Tangent bounds for a 3D quantum dot with 10 electrons (7 up, 3 down) at coupling 4

In the 3D continuum and in oscillator units, 10 electrons (7 up, 3 down) have H = Σ (pᵢ² + rᵢ²)/2 + Σ 4/rᵢⱼ, with 45 pairs. Bound the lowest energy E.

Final and intermediate bounds are rounded outwards (lower ones down, upper ones up), with their coefficients rounded in the safe direction. Gaps come from the printed bounds.

1. No repulsion. The shells hold 1, 3, 3 up and 1, 2 down, with eleven quanta in all, so E ≥ 11 + 15 = 26.

2. One tangent. 1/r is convex in r², so 1/r ≥ 3/(2d) − r²/(2d³) for any d > 0, which leaves a solvable oscillator. The sum of rᵢⱼ² is the particle number times the sum of squared distances from the centre of mass, so only the relative modes soften, to a frequency Ω. Here Ω² = 1 − 40/d³ and the constant is 270/d. Filling shells, the relative modes give at least (49/2)Ω. At and near the optimized d:
d = 3.64: Ω = √(1 − 40/3.64³) ≥ 0.4130 and E ≥ 3/2 + (49/2)·0.4130 + 270/3.64 ≥ 85.79
d = 4.5: Ω = √(1 − 40/4.5³) ≥ 0.7490 and E ≥ 3/2 + (49/2)·0.7490 + 270/4.5 ≥ 79.85

3. A tangent for each kind of pair. Take d = 3.55 for the 21 ↑↓ pairs, 3.7 for the 21 ↑↑ pairs and 3.7 for the three ↓↓ pairs.
The ↑ and ↓ clouds oscillate against each other at √(1 − 40/3.55³) ≥ 0.3254.
Within ↑ there are at least 18 quanta with zero-point motion, at √(1 − 28/3.7³ − 12/3.55³) ≥ 0.4230.
Within ↓ there are at least 5 quanta with zero-point motion, at √(1 − 12/3.7³ − 28/3.55³) ≥ 0.3704.
E ≥ 3/2 + (3/2)·0.3254 + 18·0.4230 + 5·0.3704 + 126/3.55 + 126/3.7 + 18/3.7 ≥ 85.86.

4. Onsager's smearing. Smear each electron over a ball of radius 0.46R, which can only lower the repulsion, and add an opposite ball of charge 10 and radius R at their centre of mass. The field's energy is positive, a ball's own is 0.6Q²/radius, and the big one's potential at a distance s is at least 10(3R² − s²)/(2R³). So Σ 1/rᵢⱼ ≥ C/R − Σ rᵢⱼ²/(2R³), with C = 1.5·10² − 0.3·10²·0.46² − 0.6·10² − 0.6·10/0.46 ≥ 70.60, where step 2 had 67.5.
R = 3.6: Ω = √(1 − 40/3.6³) ≥ 0.3777 and E ≥ 3/2 + (49/2)·0.3777 + 282.4/3.6 ≥ 89.19

5. A determinant. Fill the unit oscillator's orbitals, labelled by Cartesian quanta: (0,0,0) (1,0,0) (0,1,0) (0,0,1) (1,1,0) (1,0,1) (0,1,1) for spin up; (0,0,0) (1,0,0) (0,1,0) for spin down. The pair distribution follows from the form factors ⟨a|e^(ik·r)|b⟩, quoted without e^(−x/2), where x = k²/2. Each mode contributes the Laguerre polynomial Lₙ(y) on the diagonal, and the squared modulus (m!/n!)y^(n−m)[Lₘ^(n−m)(y)]² between m < n quanta, with y half the square of that component of k.
Averaged over directions, the square of the diagonal form factors' sum is 100 − 220x/3 + 263x²/15 − 22x³/15 + x⁴/21.
Exchange removes the sum of all squared moduli, 7 + 2.2x² − 2x³/35 + x⁴/21 (spin up) and 3 + 8x²/15 (spin down).
Halving the rest, Σ⟨e^(ik·rᵢⱼ)⟩ = (45 − 110x/3 + 7.4x² − 74x³/105)e^(−x). By Fourier transformation, xʲe^(−x) adds to ⟨rˢ⟩ the Gaussian's value times (−s/2)(1 − s/2)…(j − 1 − s/2).
In Σ⟨1/rᵢⱼ⟩ the powers of x count as 1, 1/2, 3/4, 15/8 times √(2/π), which gives (45 − 55/3 + 5.55 − 37/28)·√(2/π) ≤ 24.651.
No particle can lose a quantum, so the centre of mass is in its ground state, and the relative motion has the oscillator energy 11 + 27/2 = 49/2, half of it kinetic.

6. The upper bound. Stretching only the relative coordinates by t gives ⟨H⟩ ≤ 3/2 + 49/(4t²) + 49t²/4 + 98.604/t. At t = 1.67, E ≤ 99.11.

Result: 89.19 ≤ E ≤ 99.11. Relative to the trial energy's rise above step 1, 73.11, the gaps are 18.2% (one tangent), 18.1% (tangents by spin) and 13.6% (Onsager). The trial state's pairs have an rms distance of 1.67·√(10·(49/2)/45) ≈ 3.90 and a mean 1/r of 0.328, where step 2's tangent at d = 3.64 credits them with 0.254.

The smearing and the same determinant at other couplings, with gaps relative to the upper bound's rise above 26:
Coupling 0.8: 41.313 ≤ 3/2 + (49/2)·√(1 − 8/2.63³) + 56.48/2.63 ≤ E ≤ 3/2 + (49/4)(1.18² + 1/1.18²) + 19.7208/1.18 ≤ 44.068, a gap of 15.2%
Coupling 2.4: 67.12 ≤ 3/2 + (49/2)·√(1 − 24/3.2³) + 169.44/3.2 ≤ E ≤ 3/2 + (49/4)(1.46² + 1/1.46²) + 59.1624/1.46 ≤ 73.89, a gap of 14.1%
Coupling 6: 113.71 ≤ 3/2 + (49/2)·√(1 − 60/4.06³) + 423.6/4.06 ≤ E ≤ 3/2 + (49/4)(1.9² + 1/1.9²) + 147.906/1.9 ≤ 126.97, a gap of 13.1%
Coupling 10: 156.50 ≤ 3/2 + (49/2)·√(1 − 100/4.73³) + 706/4.73 ≤ E ≤ 3/2 + (49/4)(2.2² + 1/2.2²) + 246.51/2.2 ≤ 175.38, a gap of 12.6%
Coupling 20: 244.78 ≤ 3/2 + (49/2)·√(1 − 200/5.9³) + 1412/5.9 ≤ E ≤ 3/2 + (49/4)(2.7² + 1/2.7²) + 493.02/2.7 ≤ 275.09, a gap of 12.2%

Second case. 10 electrons (7 up, 3 down) have H = Σ (pᵢ² + rᵢ²)/2 + Σ 1/(2rᵢⱼ), with 45 pairs.

1. No repulsion. As in the last case.

2. One tangent. Here Ω² = 1 − 5/d³ and the constant is 33.75/d. Filling shells, the relative modes give at least (49/2)Ω. At and near the optimized d:
d = 2.3: Ω = √(1 − 5/2.3³) ≥ 0.7674 and E ≥ 3/2 + (49/2)·0.7674 + 33.75/2.3 ≥ 34.975
d = 2.55: Ω = √(1 − 5/2.55³) ≥ 0.8357 and E ≥ 3/2 + (49/2)·0.8357 + 33.75/2.55 ≥ 35.209
d = 3.2: Ω = √(1 − 5/3.2³) ≥ 0.9205 and E ≥ 3/2 + (49/2)·0.9205 + 33.75/3.2 ≥ 34.599

3. A tangent for each kind of pair. Take d = 2.44 for the 21 ↑↓ pairs, 2.7 for the 21 ↑↑ pairs and 2.5 for the three ↓↓ pairs.
The ↑ and ↓ clouds oscillate against each other at √(1 − 5/2.44³) ≥ 0.8098.
Within ↑ there are at least 18 quanta with zero-point motion, at √(1 − 3.5/2.7³ − 1.5/2.44³) ≥ 0.8478.
Within ↓ there are at least 5 quanta with zero-point motion, at √(1 − 1.5/2.5³ − 3.5/2.44³) ≥ 0.8142.
E ≥ 3/2 + (3/2)·0.8098 + 18·0.8478 + 5·0.8142 + 15.75/2.44 + 15.75/2.7 + 2.25/2.5 ≥ 35.234.

4. Onsager's smearing. Smear each electron over a ball of radius 0.46R, which can only lower the repulsion, and add an opposite ball of charge 10 and radius R at their centre of mass. The field's energy is positive, a ball's own is 0.6Q²/radius, and the big one's potential at a distance s is at least 10(3R² − s²)/(2R³). So Σ 1/rᵢⱼ ≥ C/R − Σ rᵢⱼ²/(2R³), with C = 1.5·10² − 0.3·10²·0.46² − 0.6·10² − 0.6·10/0.46 ≥ 70.60, where step 2 had 67.5.
R = 2.5: Ω = √(1 − 5/2.5³) ≥ 0.8246 and E ≥ 3/2 + (49/2)·0.8246 + 35.3/2.5 ≥ 35.822

5. A determinant. As in the last case.

6. The upper bound. Stretching only the relative coordinates by t gives ⟨H⟩ ≤ 3/2 + 49/(4t²) + 49t²/4 + 12.326/t. At t = 1.12, E ≤ 37.638.

Result: 35.822 ≤ E ≤ 37.638. Relative to the trial energy's rise above step 1, 11.638, the gaps are 20.9% (one tangent), 20.7% (tangents by spin) and 15.6% (Onsager). The trial state's pairs have an rms distance of 1.12·√(10·(49/2)/45) ≈ 2.61 and a mean 1/r of 0.489, where step 2's tangent at d = 2.55 credits them with 0.383.

The smearing and the same determinant at other couplings, with gaps relative to the upper bound's rise above 26:
Coupling 0.1: 28.0416 ≤ 3/2 + (49/2)·√(1 − 1/2.33³) + 7.06/2.33 ≤ E ≤ 3/2 + (49/4)(1.025² + 1/1.025²) + 2.4651/1.025 ≤ 28.4349, a gap of 16.2%
Coupling 0.3: 32.004 ≤ 3/2 + (49/2)·√(1 − 3/2.4³) + 21.18/2.4 ≤ E ≤ 3/2 + (49/4)(1.07² + 1/1.07²) + 7.3953/1.07 ≤ 33.137, a gap of 15.9%
Coupling 0.75: 40.415 ≤ 3/2 + (49/2)·√(1 − 7.5/2.6³) + 52.95/2.6 ≤ E ≤ 3/2 + (49/4)(1.17² + 1/1.17²) + 18.48825/1.17 ≤ 43.020, a gap of 15.3%
Coupling 1.25: 49.094 ≤ 3/2 + (49/2)·√(1 − 12.5/2.8³) + 88.25/2.8 ≤ E ≤ 3/2 + (49/4)(1.27² + 1/1.27²) + 30.81375/1.27 ≤ 53.116, a gap of 14.8%
Coupling 2.5: 68.58 ≤ 3/2 + (49/2)·√(1 − 25/3.2³) + 176.5/3.2 ≤ E ≤ 3/2 + (49/4)(1.47² + 1/1.47²) + 61.6275/1.47 ≤ 75.57, a gap of 14.1%